The best order of 6 unequal line charges in a linear harmonic trap

6 classical particles move on the x axis: 3 of kind A (charge q = 1, trap energy x²), 1 of kind B (charge q = 1, trap energy 1.5x²) and 2 of kind C (charge q = 2, trap energy 1.5x²). A pair at distance r adds −qq′ ln r. Find the order in the ground state, and enclose its energy E₀.

Bounds, including the cost of other orders, are rounded outwards (lower ones down, upper ones up), and the closest rival's energy down and its slack up. Percentages come from the printed bounds.

Clusters first. Write each trap energy as kx²/2. The k total 15, so Lagrange's identity bounds the trap energy below by Σ_pairs kk′r²/30, and each pair can be minimized alone.
pair | number | energy | best r | minimum
AA | 3 | (2/15)r² − ln r | 1.936 | −0.1609
AB | 3 | (1/5)r² − ln r | 1.581 | 0.0419
AC | 6 | (1/5)r² − 2 ln r | 2.236 | −0.6094
BC | 2 | (3/10)r² − 2 ln r | 1.826 | −0.2040
CC | 1 | (3/10)r² − 4 ln r | 2.582 | −1.7942
So E₀ ≥ −6.22. The sum of a triple's three such pair energies has the minimum (certified as below) AAA −0.136 (×1), ABA 0.095 (×3), AAC −0.922 (×6), ABC −0.561 (×6), CAC −2.438 (×3), CBC −1.967 (×1). Each pair lies in 4 triples, and dividing the total by 4 gives E₀ ≥ −4.51. The 15 clusters of 4, divided by 6, give −3.03. The 6 clusters of 5, divided by 4, give −2.04.

In a fixed order each pair energy is convex in x′ − x, so it lies above its tangent at trial positions, a constant force qq′/r. The particles then decouple. With G the net force on one from the others, minimizing kx²/2 − Gx gives E ≥ E_trial − Σ (kx − G)²/(2k) for that whole order. Take CAABAC at −1.9, −0.9, −0.3, 0.3, 0.9, 1.9. For each later particle, a row gives the distance, the pair energy and the force on that particle.
C₁ | 1, 0, 2 | 1.6, −0.94, 1.25 | 2.2, −1.5769, 0.909 | 2.8, −2.0592, 0.714 | 3.8, −5.34, 1.053
A₂ | 0.6, 0.5108, 1.667 | 1.2, −0.1823, 0.833 | 1.8, −0.5878, 0.556 | 2.8, −2.0592, 0.714
A₃ | 0.6, 0.5108, 1.667 | 1.2, −0.1823, 0.833 | 2.2, −1.5769, 0.909
B₄ | 0.6, 0.5108, 1.667 | 1.6, −0.94, 1.25
A₅ | 1, 0, 2
particle | G | kx | slack
C₁ | −5.926 | −5.7 | 0.0085
A₂ | −1.77 | −1.8 | 0.00023
A₃ | −0.492 | −0.6 | 0.0029
B₄ | 0.492 | 0.9 | 0.028
A₅ | 1.77 | 1.8 | 0.00023
C₆ | 5.926 | 5.7 | 0.0085
The rows' pair energies sum to −9.9161 − 2.3185 − 1.2484 − 0.4292, and the trap adds 12.6750. The minimum for CAABAC is therefore in [−1.286, −1.237].

trial for CAABAC | lower | upper | gap/(Σ_pairs qq′)
equal spacing 0.8 from −2, matched to the equilibrium | −2.8 | −0.5 | 8.8%
equilibrium rounded to 0.1 | −1.286 | −1.237 | 0.19%
equilibrium rounded to 0.01 | −1.2545 | −1.2533 | 0.0046%
equilibrium rounded to 0.001 | −1.2535683 | −1.2535631 | 2.0×10⁻⁵%
Here Σ_pairs qq′ = 26. Measured from the final upper bound, the cluster bounds leave 19%, 13%, 6.8% and 3.0%.

The closest rival, CAAABC, taken at −1.96, −0.93, −0.34, 0.23, 0.77, 1.88, has the unbalanced forces 0.016, −0.055, 0.053, 0.006, −0.038, 0.028, so it can't go below its energy less its slack, −0.945 − 0.002 = −0.947. Certifying all 30 orders (up to reflection) at their equilibria, in interval arithmetic, took 0.04 s. The table has the lowest 14 and the highest two.
rank | order | spacings | E, at least
1 | CAABAC | 1.03, 0.60, 0.56, 0.63, 1.04 | −1.2535648
2 | CAAABC | 1.02, 0.60, 0.57, 0.54, 1.12 | −0.946
3 | ACBAAC | 0.88, 0.91, 0.57, 0.61, 1.03 | −0.408
4 | ACABAC | 0.87, 0.88, 0.57, 0.63, 1.04 | −0.407
5 | ACAABC | 0.87, 0.88, 0.58, 0.54, 1.12 | −0.10
6 | AAABCC | 0.69, 0.61, 0.60, 0.85, 1.25 | −0.08
7 | AACBAC | 0.69, 0.80, 0.81, 0.64, 1.04 | 0.03
8 | AABACC | 0.70, 0.66, 0.54, 0.84, 1.24 | 0.13
9 | AABCAC | 0.70, 0.66, 0.75, 0.82, 1.03 | 0.32
10 | AACABC | 0.68, 0.80, 0.81, 0.54, 1.12 | 0.35
11 | ACABCA | 0.87, 0.88, 0.58, 0.92, 0.88 | 0.44
12 | AAACBC | 0.68, 0.60, 0.79, 0.75, 1.13 | 0.47
13 | ABAACC | 0.79, 0.51, 0.56, 0.84, 1.24 | 0.65
14 | ABCAAC | 0.80, 0.69, 0.80, 0.61, 1.02 | 0.75
29 | AAACCB | 0.68, 0.60, 0.79, 1.07, 0.66 | 2.79
30 | AACCAB | 0.68, 0.80, 1.07, 0.75, 0.49 | 3.04
The first equilibrium's energy is at most −1.2535647. So −1.2535648 ≤ E₀ ≤ −1.2535647, and the ground state is CAABAC. Any inequivalent order costs at least 0.30 more, about 1.2% of Σ_pairs qq′.